Free energy of a mixed-spin Heisenberg cluster of seven sites

Quantum spins a, c, d, e, f, g of size 1/2 and b of size 2 have H = ΣJ S·S′ = a·b + b·c + b·d + b·e + b·g + 3 (a·e + c·d + d·e + f·g). With ħ and Boltzmann's constant 1, bound F = −T ln Z at T = 3.

Bounds are rounded outwards (lower ones down, upper ones up), and the gaps between them come from the printed numbers.

There are 2⁶ × 5 = 320 states. With X = S(S + 1) = 3/4 and 6, the means mₙ of Hⁿ over them are m₁ = 0, m₂ = ΣJ²XX′/3 = (5×(3/4)×6 + 4×9×(3/4)²)/3 = 57/4 and, with three triangles, abe, bcd and bde, m₃ = (2/3)ΣΠ(JX) − ΣJ³XX′/6 = (2/3)(3×81/8) − (333/4)/6 = 51/8. Exact integer traces give the next ones as 16569/32, 7845/16, 3266337/128, 3885147/128.

Adding angular momenta, b·(a + c + d + e + g) ≥ −7, 3 e·(a + d) ≥ −3, 3 c·d ≥ −9/4 and 3 f·g ≥ −9/4, so H ≥ −29/2. Parallel spins give the ceiling 8.

Z/320 is the mean over the spectrum of φ(x) = exp(−(1/3)x), whose derivatives alternate in sign. A Gauss, Radau or Lobatto rule replaces the spectrum by a few weighted nodes with the same first K moments. It fixes none, one or both of those two ends as nodes, and the others are the roots of an orthogonal polynomial. By Hermite's remainder it overestimates Z if it has a node at −29/2, and otherwise underestimates it.
K = 2: Radau gives (57/898) φ(−29/2) + (841/898) φ(57/58) ≈ 7.974 + 0.675, so F ≥ −23.778.
   Radau gives (256/313) φ(−57/32) + (57/313) φ(8) ≈ 1.4810 + 0.0127, so F ≤ −18.508.
K = 3: Lobatto gives (29/1365) φ(−29/2) + 0.83829 φ(−36/37) + 0.1405 φ(8) ≈ 2.66904 + 1.15944 + 0.00976, so F ≥ −21.341.
   Gauss, from the roots of 76x² − 34x − 1083, gives 0.529576 φ(−3.55785) + 0.4704 φ(4.005) ≈ 1.7337 + 0.1238, so F ≤ −19.162.
K = 4: Radau, from the roots of 123112x² − 248018x − 1564731, gives 0.006792 φ(−29/2) + 0.61834 φ(−2.6974) + 0.3749 φ(4.712) ≈ 0.853 + 1.520 + 0.078, so F ≥ −19.995.
   Radau, from the roots of 28072x² + 93892x − 210411, gives 0.32109 φ(−4.8805) + 0.5978 φ(1.536) + 0.08112 φ(8) ≈ 1.6336 + 0.3583 + 0.0056, so F ≤ −19.380.
K = 5: Lobatto, from the roots of x² + 2.0574x − 8.7479, gives 0.002155 φ(−29/2) + 0.39742 φ(−4.1602) + 0.5289 φ(2.103) + 0.07157 φ(8) ≈ 0.2707 + 1.5904 + 0.2624 + 0.0050, so F ≥ −19.572.
   Gauss, from the roots of x³ − 0.53815x² − 36.095x + 1.2936, gives 0.2075 φ(−5.763) + 0.6051 φ(0.03582) + 0.1874 φ(6.266) ≈ 1.417 + 0.598 + 0.023, so F ≤ −19.440.
K = 6: Radau, from the roots of x³ − 2.15658x² − 32.8343x + 21.8635, gives 0.00082976 φ(−29/2) + 0.27062 φ(−5.1085) + 0.57393 φ(0.64664) + 0.15462 φ(6.618) ≈ 0.1042 + 1.4856 + 0.4626 + 0.0170, so F ≥ −19.487.
   Radau, from the roots of x³ + 4.581328x² − 18.97175x − 37.07895, gives 0.122044 φ(−6.60392) + 0.5029 φ(−1.565) + 0.31893 φ(3.5876) + 0.05610 φ(8) ≈ 1.1029 + 0.8473 + 0.0965 + 0.0039, so F ≤ −19.459.

Twenty traces took 0.03 s. Gaps are relative to −T ln 320 − F, which is 2.16 at the last row's midpoint.
K | F ≥ | F ≤ | gap
6 | −19.487 | −19.459 | 1.3%
7 | −19.4668 | −19.4625 | 0.20%
8 | −19.46384 | −19.46316 | 0.031%
9 | −19.463335 | −19.463250 | 0.0039%
10 | −19.463277 | −19.463265 | 0.00056%
11 | −19.4632688 | −19.4632675 | 6.0×10⁻⁵%
For the lower bound at K = 6, the bond-by-bond floor −33/2 gives −19.496, and the floor −8.59 from a certified diagonalization gives −19.468.

The susceptibility has χT = tr M²e^(−H/T)/Z, with M = ΣSᶻ. The same rules bound that trace, on the spectrum weighted by M², and it is divided by the opposite bound on Z. The mean of M² over all states is ΣX/3 = 7/2, that of M²H is (2/9)ΣJXX′ = 13/2, and higher powers of H give 247/4, 17501/64, 2593, 1883227/128. With K = 12:
T | F ≥ | F ≤ | χT ≥ | χT ≤
12 | −69.805 | −69.804 | 3.001 | 3.002
6 | −35.754 | −35.753 | 2.590 | 2.591
3 | −19.464 | −19.463 | 2.004 | 2.005
3/2 | −12.389 | −12.388 | 1.442 | 1.443
3/4 | −9.96 | −9.83 | 0.94 | 1.39